Temple's inequality by Wick ordering in two dimensions

(a) A particle in two dimensions has H = −∇² + V with V = x⁴ + y⁴/10 − xy²/5 + 4x² + y² (ħ²/2m = 1). E₀ is its lowest energy. Enclose E₀ from the mean and variance of H in a Gaussian.
(b) As in (a), with V = x⁴ + y⁴/10 − xy² + 4x² + y².

Bounds are rounded outwards (lower ones down, upper ones up), and energy variances are rounded up. Gaps and percentages come from the rounded numbers as printed.

(a) The ground state is unchanged by every reversal of coordinates that keeps V; let E₁ be the next such level. With V₀ = 4x² + y²,
  V − V₀ = (x² − 1/2)² + (1/10)(y² − x)² + 9x²/10 − 1/4
V₀'s first such excited state is the one that grows as x times its Gaussian, at 2 + 1 + 4 = 7, so E₁ ≥ 7 − 1/4 = 27/4 = ρ. If E₁ ≥ ρ, then (H − E₀)(H − ρ) ≥ 0, so a state of mean energy η < ρ and variance σ² gives Temple's bounds η − σ²/(ρ − η) ≤ E₀ ≤ η.

If a Gaussian φ² gives x the variance α, the Wick powers :x²: = x² − α, :x³: = x³ − 3αx and :x⁴: = x⁴ − 6αx² + 3α² are orthogonal, with ⟨(:xⁿ:)²⟩ = n!αⁿ. Mixed powers are their products. In them, the constant term of Hφ/φ is η and the rest gives σ².

Take φ = e^(−5x²/4 − y²/2), with variances (1/5, 1/2). Then
  Hφ/φ = x⁴ + y⁴/10 − xy²/5 − 9x²/4 + 7/2
    = :x⁴: + (1/10):y⁴: − (1/5):xy²: − (21/20):x²: + (3/10):y²: − (1/10):x: + 649/200
  σ² = (24/625) + (1/10)²(3/2) + (1/5)²(1/10) + (21/20)²(2/25) + (3/10)²(1/2) + (1/10)²(1/5) ≤ 0.193
with 46% of that from :x²:. So η = 649/200 and E₀ ≥ 649/200 − 0.193/(27/4 − 649/200) > 3.1899.

Take φ = e^(−7x²/6 − 7y²/12), with variances (3/14, 3/7). Then
  Hφ/φ = x⁴ + y⁴/10 − xy²/5 − 13x²/9 − 13y²/36 + 7/2
    = :x⁴: + (1/10):y⁴: − (1/5):xy²: − (10/63):x²: − (131/1260):y²: − (3/35):x: + 113/35
  σ² = (243/4802) + (1/10)²(1944/2401) + (1/5)²(27/343) + (10/63)²(9/98) + (131/1260)²(18/49) + (3/35)²(3/14) ≤ 0.0698
with 72% of that from :x⁴:. So η = 113/35 and E₀ ≥ 113/35 − 0.0698/(27/4 − 113/35) > 3.2087.

So 3.2087 ≤ E₀ ≤ 3.2286, a gap of 0.62% of the zero-point energy. Numerically (uncertified) E₀ ≈ 3.22337. On the same scale the lower bounds 3.1899 and 3.2087 miss it by 1.0% and 0.46%, and the upper bounds 3.2450 and 3.2286 by 0.67% and 0.16%.

(b) With V₀ = 4x² + 16y²/25,
  V − V₀ = (x² − y²/4)² + (3/80)(y² − 28/15)² + (1/2)(xy − y)² − 49/375
V₀'s first such excited state is the one that grows as y² times its Gaussian, at 2 + 4/5 + 8/5 + 8/5 = 6, so E₁ ≥ 6 − 49/375 > 29/5 = ρ.

Take φ = e^(−x² − y²/2), with variances (1/4, 1/2). Then
  Hφ/φ = x⁴ + y⁴/10 − xy² + 3
    = :x⁴: + (1/10):y⁴: − :xy²: + (3/2):x²: + (3/10):y²: − (1/2):x: + 261/80
  σ² = (3/32) + (1/10)²(3/2) + (1/8) + (3/2)²(1/8) + (3/10)²(1/2) + (1/2)²(1/4) ≤ 0.623
with 45% of that from :x²:. So η = 261/80 and E₀ ≥ 261/80 − 0.623/(29/5 − 261/80) = 34997/11600 > 3.016.

Take φ = e^(−7x²/6 − 7y²/12), with variances (3/14, 3/7). Then
  Hφ/φ = x⁴ + y⁴/10 − xy² − 13x²/9 − 13y²/36 + 7/2
    = :x⁴: + (1/10):y⁴: − :xy²: − (10/63):x²: − (131/1260):y²: − (3/7):x: + 113/35
  σ² = (243/4802) + (1/10)²(1944/2401) + (27/343) + (10/63)²(9/98) + (131/1260)²(18/49) + (3/7)²(3/14) ≤ 0.184
with 43% of that from :xy²:. So η = 113/35 and E₀ ≥ 113/35 − 0.184/(29/5 − 113/35) = 49723/15750 > 3.157.

So 3.157 ≤ E₀ ≤ 3.229, a gap of 2.2% of the zero-point energy. Numerically (uncertified) E₀ ≈ 3.2049. On the same scale the lower bounds 3.016 and 3.157 miss it by 5.9% and 1.5%, and the upper bounds 3.263 and 3.229 by 1.8% and 0.75%.